Entropy of a three-state model with exclusions up to second neighbours on the square lattice

Each site of the infinite square lattice is in one of the states a, b, c. Nearest neighbours may not form the pair cc, and diagonal neighbours may not form the pairs aa, bb or bc, in either order. All allowed configurations have weight 1. Bound κ = lim Z^(1/N), where Z sums these weights on a rectangle of N sites with free boundaries. The entropy per site is ln κ.

Bounds are rounded outwards (lower ones down, upper ones up). Gaps and percentages come from the printed numbers.

Let λₙ and μₙ be the growth factors of Z per row on an open strip and on a cylinder, with rows of n sites. Building Z column by column instead uses a matrix S that is symmetric, because the weights are mirror symmetric. Rayleigh's principle for S, with half of a strip as trial vector, gives κ^(n−m) ≥ λₙ/λₘ for odd m < n, and tr Sⁿ gives κⁿ ≤ μₙ for even n (Calkin–Wilf).

Each growth factor is the top eigenvalue of a transfer matrix T. Rows equivalent under spatial symmetry form one class, as do those joined by a slash, which continue alike. Entry (i, j) sums the weights of all rows of class j that can follow one of class i. Rows that are forbidden, or that nothing can follow, are left out.

Strip of 1, on a, b, c: T = [1 1 1; 1 1 1; 1 1 0] has the characteristic factor x² − 2x − 2, so λ₁ = 1 + √3 ≈ 2.7321.
Strip of 2, on aa, ab, ac, bb, bc: T = [0 0 0 1 2; 0 1 1 0 0; 0 1 0 0 1; 1 0 0 0 0; 1 0 1 0 0] maps (52, 33, 36, 25, 42) to (109, 69, 75, 52, 88), so 52/25 ≤ λ₂ ≤ 109/52. Numerically, λ₂ ≈ 2.0912. Closing it changes nothing, so μ₂ = λ₂.
Strip of 3, on aaa, aac, aba, abc, aca, bab, bac, bbb/bbc, bcb, cac, cbc: T = [0 0 0 0 0 0 0 3 1 0 1; 0 0 0 0 0 0 0 0 1 0 0; 0 0 1 0 1 0 0 0 0 0 0; 0 0 0 0 1 0 0 0 0 0 0; 0 0 1 2 0 0 0 0 0 0 1; 0 0 0 0 0 1 2 0 0 1 0; 0 0 0 0 0 1 1 0 0 0 0; 1 0 0 0 0 0 0 0 0 0 0; 1 2 0 0 0 0 0 0 0 1 0; 0 0 0 0 0 1 0 0 1 0 0; 1 0 0 0 1 0 0 0 0 0 0] maps (54, 22, 11, 7, 19, 118, 69, 20, 60, 66, 27) to (147, 60, 30, 19, 52, 322, 187, 54, 164, 178, 73), so 178/66 ≤ λ₃ ≤ 52/19. Numerically, λ₃ ≈ 2.7190.
Cylinder of 3, on aaa, bbb, bbc: T = [0 1 3; 1 0 0; 1 0 0], so μ₃ = 2.
Strip of 4, on aaaa, aaac, aaca, abab, abac, abcb, acab, acac, babc, bbbb/bbbc/cbbc, bbcb, bcbc, cabc: T = [0 0 0 0 0 0 0 0 0 4 2 2 0; 0 0 0 0 0 0 0 0 0 0 1 1 0; 0 0 0 0 0 1 0 0 0 0 0 1 0; 0 0 0 1 1 0 1 1 0 0 0 0 0; 0 0 0 1 0 0 1 0 0 0 0 0 0; 0 0 1 0 0 0 0 1 0 0 0 0 0; 0 0 0 1 1 0 0 0 1 0 0 0 1; 0 0 0 1 0 1 0 0 1 0 0 1 0; 0 0 0 0 0 0 1 1 0 0 0 0 0; 1 0 0 0 0 0 0 0 0 0 0 0 0; 1 1 0 0 0 0 0 0 0 0 0 0 0; 1 1 1 0 0 0 0 1 0 0 0 0 0; 0 0 0 0 0 0 1 0 0 0 0 0 0] maps (52, 16, 13, 23, 12, 11, 16, 24, 12, 16, 21, 32, 5) to (170, 53, 43, 75, 39, 37, 52, 78, 40, 52, 68, 105, 16), so 16/5 ≤ λ₄ ≤ 37/11. Numerically, λ₄ ≈ 3.2699.
Cylinder of 4, on aaaa, aaac, abab, abac, abcb, acac, bbbb/bbbc, bcbc: T = [0 0 0 0 0 0 5 2; 0 0 0 0 0 0 0 1; 0 0 1 2 0 1 0 0; 0 0 1 1 0 0 0 0; 0 0 0 0 0 1 0 0; 0 0 1 0 2 0 0 1; 1 0 0 0 0 0 0 0; 1 2 0 0 0 1 0 0] maps (42, 9, 22, 11, 7, 21, 14, 27) to (124, 27, 65, 33, 21, 63, 42, 81), so 124/42 ≤ μ₄ ≤ 81/27. Numerically, μ₄ ≈ 2.9820.

Each eigenvalue lies between a Rayleigh quotient and the largest ratio (Tv)ᵢ/vᵢ of a positive vector (Collatz–Wielandt), and what follows uses those enclosures unrounded, or the exact values. The table takes the best m, and gives the least gap so far in ln κ over the entropy, Δ ≈ 0.248 per site.
n | m | κ ≥ | κ ≤ | gap/Δ | time
2 | 1 | 0.7654 | 1.4461 | 257% | <0.01 s
3 | 1 | 0.9976 | – | 150% | <0.01 s
4 | 3 | 1.2025 | 1.3141 | 36% | <0.01 s
5 | 3 | 1.2724 | – | 13% | <0.01 s
6 | 3 | 1.2455 | 1.2902 | 5.6% | <0.01 s
7 | 5 | 1.2798 | – | 3.3% | <0.01 s
8 | 3 | 1.2577 | 1.2842 | 1.4% | 0.05 s
9 | 7 | 1.2813 | – | 0.91% | 0.05 s
10 | 3 | 1.2640 | 1.2826 | 0.41% | 0.8 s
11 | 9 | 1.28164 | – | 0.30% | 0.9 s
12 | 3 | 1.26784 | 1.28199 | 0.11% | 12 s

Parity matters here: λ₃/λ₂ = 1.300 exceeds κ and μ₃^(1/3) = 1.260 is below κ. In ln κ, the row n = 4 lies 26% of Δ below the best lower bound and 10% above the best upper one, whereas the naive λ₄^(1/4) = 1.345 lies 19% above the upper.

Altogether 1.28164 ≤ κ ≤ 1.28199, so 0.24814 ≤ ln κ ≤ 0.24842. Averaging each interaction independently, like Pauling, gives κ ≈ 3 × (8/9)² × 25/81 = 0.73160, whose logarithm lies 226% of Δ below the lower bound.